A massless particle in a Gaussian shell in two dimensions: local-energy bounds for a nonlocal operator

In the continuum in two dimensions (ħ = c = 1), H = |p| + V(r), where |p| = √(−∇²) and V = −40e^(−(r − 1)²). Bound the lowest level E for m = 0, |m| = 1 and |m| = 3. Gaps are relative to the binding energy.

Bounds are rounded outwards (lower ones down, upper ones up). Gaps come from the printed numbers.

Dividing out r^|m| turns each sector into the radial problem in D = 2 + 2|m| dimensions. The kernel of |p| is negative off the diagonal, so Barta's inequality survives: E ≥ inf L, with L = V + (|p|ψ)/ψ, for any positive ψ. Take ψ = z^h Q(z), with z = a²/(a² + r²), h = (D + 1)/2 and a polynomial Q. Since z^h is the Poisson kernel, |p| acts on it by a derivative in a, and further derivatives give |p|z^(h+j) = z^h Tⱼ(z)/a, with T₀ = 2hz − 1 and Tⱼ₊₁ = Tⱼ + [Tⱼ/2 − (1 − z)(hTⱼ + zTⱼ′)]/(h + j). For each number of terms, a is chosen anew and linear programs choose Q, which is rounded to integers, and interval arithmetic proves each infimum. The tables show L at a few radii, the Ritz upper bound from the same functions, and the gap between the two bounds.

For m = 0, D = 2, and the recursion starts with T₀ = −1 + 3z, T₁ = −1/3 − 2z + 5z², T₂ = −1/5 − 3z/5 − 3z² + 7z³ and T₃ = −1/7 − 12z/35 − 6z²/7 − 4z³ + 9z⁴.
- a = 1.5 and Q = 1 give L = V + (−2 + 6z)/3 ≥ −39.3, tightest at r ≈ 1.0. This ψ has ⟨|p|⟩ = 2/3 and ⟨V⟩ ≈ −29.041.
- a = 1 and Q = 20 − 19z give L = V + (−41 + 294z − 285z²)/(3Q) ≥ −39, tightest at r ≈ 1.0.
- a = 1 and Q = 1 + 287z − 652z² + 373z³ give L = V + (−2053 − 32307z + 322485z² − 635880z³ + 352485z⁴)/(105Q) ≥ −38.5, tightest at r ≈ 0.43 and 1.0.
- a = 1.2 and Q = 191 − 1857z + 6738z² − 11258z³ + 8806z⁴ − 2619z⁵ give L ≥ −37.94, tightest at r ≈ 1.8.
- With three terms the search removed under 15% of the error, so no bound is listed.
terms | L(0.2) | L(0.6) | L(1.2) | L(2.5) | L(6) | lower | upper | gap | lower bound's time
1 | −19.8 | −33.0 | −37.9 | −4.4 | −0.5 | −39.3 | −28.37 | 30% | 9 ms
2 | −25.3 | −32.9 | −37.6 | −4.3 | −0.6 | −39 | −29.85 | 25% | 0.1 s
4 | −19.4 | −35.6 | −37.1 | −4.8 | −3.1 | −38.5 | −34.96 | 9.6% | 0.2 s
6 | −21.39 | −36.82 | −36.72 | −4.12 | 0.09 | −37.94 | −36.18 | 4.8% | 3.9 s
With up to eight terms Ritz reaches −36.53, which leaves a gap of 3.8% of the binding energy, itself about 36.7.

For |m| = 1, D = 4, and the recursion starts with T₀ = −1 + 5z, T₁ = −1/5 − 2z + 7z², T₂ = −3/35 − 3z/7 − 3z² + 9z³ and T₃ = −1/21 − 4z/21 − 2z²/3 − 4z³ + 11z⁴.
- a = 1.5 and Q = 1 give L = V + (−2 + 10z)/3 ≥ −38.4, tightest at r ≈ 1.0. This ψ has ⟨|p|⟩ = 4/3 and ⟨V⟩ ≈ −30.177.
- a = 0.8 and Q = 7 − 18z + 12z² give L = V + (−155 + 2305z − 5670z² + 3780z³)/(28Q) ≥ −38, tightest at r ≈ 1.0.
- a = 2 and Q = 52 − 243z + 367z² − 175z³ give L = V + (−557 + 13063z − 56392z² + 84063z³ − 40425z⁴)/(42Q) ≥ −37.7, tightest at r ≈ 1.0.
- With two terms the search removed under 15% of the error, so no bound is listed.
terms | L(0.2) | L(0.6) | L(1.2) | L(2.5) | L(6) | lower | upper | gap | lower bound's time
1 | −18.5 | −31.9 | −37.1 | −4.0 | −0.5 | −38.4 | −28.84 | 26% | 5 ms
3 | −13.7 | −35.1 | −36.7 | −4.1 | −0.6 | −38 | −33.77 | 12% | 0.1 s
4 | −24.0 | −32.1 | −36.7 | −4.1 | 0.2 | −37.7 | −33.99 | 10% | 0.3 s
With up to eight terms Ritz reaches −36.04, which leaves a gap of 4.6% of the binding energy, itself about 36.2.

For |m| = 3, D = 8, and the recursion starts with T₀ = −1 + 9z, T₁ = −1/9 − 2z + 11z², T₂ = −1/33 − 3z/11 − 3z² + 13z³ and T₃ = −5/429 − 12z/143 − 6z²/13 − 4z³ + 15z⁴.
- a = 1.2 and Q = 1 give L = V + (−5 + 45z)/6 ≥ −36.5, tightest at r ≈ 1.0. This ψ has ⟨|p|⟩ = 10/3 and ⟨V⟩ ≈ −34.9134.
- a = 2.5 and Q = 13 − 38z + 28z² give L = V + (−1906 + 36702z − 99396z² + 72072z³)/(495Q) ≥ −36.2, tightest at r ≈ 1.0.
- a = 2 and Q = 82 − 352z + 493z² − 222z³ give L = V + (−71095 + 1706787z − 6754869z² + 9391239z³ − 4285710z⁴)/(2574Q) ≥ −35.89, tightest at r ≈ 1.0.
- With two terms the search removed under 15% of the error, so no bound is listed.
terms | L(0.2) | L(0.6) | L(1.2) | L(2.5) | L(6) | lower | upper | gap | lower bound's time
1 | −14.6 | −28.9 | −35.5 | −3.6 | −0.5 | −36.5 | −31.58 | 14% | 8 ms
3 | −16.1 | −29.4 | −35.3 | −3.0 | 0.4 | −36.2 | −30.89 | 15% | 0.2 s
4 | −23.01 | −30.34 | −35.12 | −2.73 | 0.31 | −35.89 | −33.75 | 6.1% | 0.3 s
With up to eight terms Ritz reaches −34.68, which leaves a gap of 3.5% of the binding energy, itself about 34.9.

These bounds don't separate m = 0 from |m| = 1.